Two-sided Dirac bounds for a quark with scalar confinement

In the continuum in three dimensions (ħ = c = 1, unit mass), the radial Dirac equations are G′ + κG/r = (1 + S + E − V)F and F′ − κF/r = (1 + S − E + V)G, with V = −0.6e^(−r)/r and S = 0.05 ln(1 + r). The less singular solution is taken at r = 0. Bound the lowest level above −1 for κ = −1, κ = −2 and κ = 1. Errors are relative to E.

Bounds are rounded outwards (lower ones down, upper ones up). Errors come from the printed numbers.

Eliminating F shows that Q = ∫[(G′ + κG/r)²/(1 + S + E − V) + (1 + S − E + V)G²] dr vanishes on an eigenfunction. Its denominator is positive for E > −1, as V ≤ S. Completing the square with any guess y(r) for −F/G gives Q ≥ ∫(1 + y²)(L − E)G² dr, where L = V + ((1 + S)(1 − y²) + y′ − 2κy/r)/(1 + y²). So E ≥ inf L. Since Q falls as E rises, any G with Q < 0 at a trial energy puts a level below it (Talman's minimax). Averages are taken in G². From a simple start, and with coefficients from convex optimization, each step adds the term that does best and can be rounded and proved in interval arithmetic, with near ties going to the shorter formula. A few of the others, picked by rank, are compared with it, using unrounded and uncertified optima. The tables give L at a few radii, the lower bound's error, and the time to round and prove it. Errors are measured from the middle of a validated node count's interval.

Take κ = −1.
1. With y = 0.34, L = V + (0.8844(1 + S) + 0.68/r)/1.1156 ≥ 0.94, tightest at r ≈ 16.
2. Adding r/√(4 + r²) removes 98% of the error. That gain would be 98% as large with r/(1 + r) and 82% with e^(−0.1r). With y = 1/3 − 0.19r/√(4 + r²), y′ + 2y/r = 2/(3r) − 0.38(6 + r²)/(4 + r²)^(3/2) and L ≥ 1.0927, tightest at r ≈ 1.7 and 4.4.
3. Adding e^(−5r) removes 39% of the error. That gain would be 102% as large with r/√(0.25 + r²) (a longer formula, which leaves nearly the same error) and 46% with r/√(100 + r²). With y = 0.321 − 0.179r/√(4 + r²) + 0.028e^(−5r), y′ + 2y/r = 0.642/r − 0.358(6 + r²)/(4 + r²)^(3/2) + 0.028(2/r − 5)e^(−5r) and L ≥ 1.0936, tightest at r ≈ 1.4 and 4.5.
A node count gives 1.095036 < E < 1.095037.
step | L(0.4) | L(1.6) | L(3.6) | L(6.5) | L(10) | error | time
1 | 1.32 | 1.14 | 1.02 | 0.97 | 0.95 | 14% | 30 ms
2 | 1.1261 | 1.0930 | 1.0930 | 1.0943 | 1.1006 | 0.21% | 0.1 s
3 | 1.0949 | 1.0939 | 1.0940 | 1.0951 | 1.1013 | 0.13% | 0.3 s
G = r e^(−0.38r) has ⟨V + S⟩ ≈ 0.032375 and ⟨0.38²/(2.0978 + S − V)⟩ ≈ 0.065342, whose sum is below 0.0978, so E ≤ 1.0978 (0.25%). G = r^0.77 e^(−0.311r) has ⟨V + S⟩ ≈ 0.0199207 and ⟨(0.23/r + 0.311)²/(2.09514 + S − V)⟩ ≈ 0.0752142, whose sum is below 0.09514, so E ≤ 1.09514 (0.0095%). The Schrödinger equation gives about 1.10266, rest mass included, which these bounds exclude even without the node count.

Take κ = −2.
1. With y = 0.154, L = V + (0.976284(1 + S) + 0.616/r)/1.023716 ≥ 1.125, tightest at r ≈ 14.
2. Adding e^(−r) removes 73% of the error. That gain would be 99.9% as large with r/√(0.25 + r²). With y = 0.1 + 0.06e^(−r), y′ + 4y/r = 0.4/r + 0.06(4/r − 1)e^(−r) and L ≥ 1.137, tightest at r ≈ 9.0.
3. Adding 1/(20 + r) removes 98% of the error. That gain would be 99% as large with r/√(400 + r²). With y = 0.2235 + 0.2e^(−r) − 3.702/(20 + r), y′ + 4y/r = 0.894/r + 0.2(4/r − 1)e^(−r) − 3.702(80 + 3r)/(r(20 + r)²) and L ≥ 1.141366, tightest at r ≈ 8.9 and 24.
A node count gives 1.1414535 < E < 1.1414536.
step | L(3) | L(6.4) | L(10) | L(15) | L(20) | error | time
1 | 1.210 | 1.143 | 1.128 | 1.126 | 1.129 | 1.4% | 30 ms
2 | 1.1698 | 1.1399 | 1.1373 | 1.1425 | 1.1492 | 0.39% | 70 ms
3 | 1.141393 | 1.141482 | 1.141378 | 1.141444 | 1.141399 | 0.0077% | 0.2 s
G = r² e^(−0.23r) has ⟨V + S⟩ ≈ 0.1188152 and ⟨0.23²/(2.1422 + S − V)⟩ ≈ 0.0233843, whose sum is below 0.1422, so E ≤ 1.1422 (0.065%). G = r² e^(−0.299√(r² + 64)) has ⟨V + S⟩ ≈ 0.11841429 and ⟨(0.299r/√(64 + r²))²/(2.14152 + S − V)⟩ ≈ 0.02310221, whose sum is below 0.14152, so E ≤ 1.14152 (0.0058%).

Take κ = 1.
1. With y = −0.34, L = V + (0.8844(1 + S) + 0.68/r)/1.1156 ≥ 0.94, tightest at r ≈ 16.
2. Adding r/(1 + r) removes 99.6% of the error. That gain would be 99.8% as large with 1/(2 + r). With y = −1.89 + 2.043r/(1 + r), y′ − 2y/r = 3.78/r − 2.043(1 + 2r)/(1 + r)² and L ≥ 1.14088, tightest at r ≈ 11.
3. Adding r/(100 + r²) removes 79% of the error. That gain would be 89% as large with r e^(−0.1r). With y = −1.936 + 2.121r/(1 + r) − 0.49r/(100 + r²), y′ − 2y/r = 3.872/r − 2.121(1 + 2r)/(1 + r)² + 0.49(100 + 3r²)/(100 + r²)² and L ≥ 1.14148, tightest at r ≈ 7.5 and 15.
A node count gives 1.141641 < E < 1.141642.
step | L(3) | L(6.3) | L(10) | L(14) | L(20) | error | time
1 | 1.04 | 0.97 | 0.95 | 0.94 | 0.94 | 18% | 20 ms
2 | 1.14134 | 1.14176 | 1.14090 | 1.14144 | 1.14416 | 0.067% | 0.2 s
3 | 1.14153 | 1.14151 | 1.14152 | 1.14150 | 1.14167 | 0.014% | 0.3 s
G = r² e^(−0.23r) has ⟨V + S⟩ ≈ 0.1188152 and ⟨(3/r − 0.23)²/(2.14233 + S − V)⟩ ≈ 0.0235135, whose sum is below 0.14233, so E ≤ 1.14233 (0.060%). G = r² e^(−0.298√(r² + 64)) has ⟨V + S⟩ ≈ 0.1185292 and ⟨(3/r − 0.298r/√(64 + r²))²/(2.14178 + S − V)⟩ ≈ 0.0232454, whose sum is below 0.14178, so E ≤ 1.14178 (0.012%).

Without the node counts, the best bounds above put E(−2) − E(−1) between 0.0462 and 0.0480, and E(1) − E(−2) between −0.00004 and 0.00042, which leaves the sign of this spin–orbit splitting open.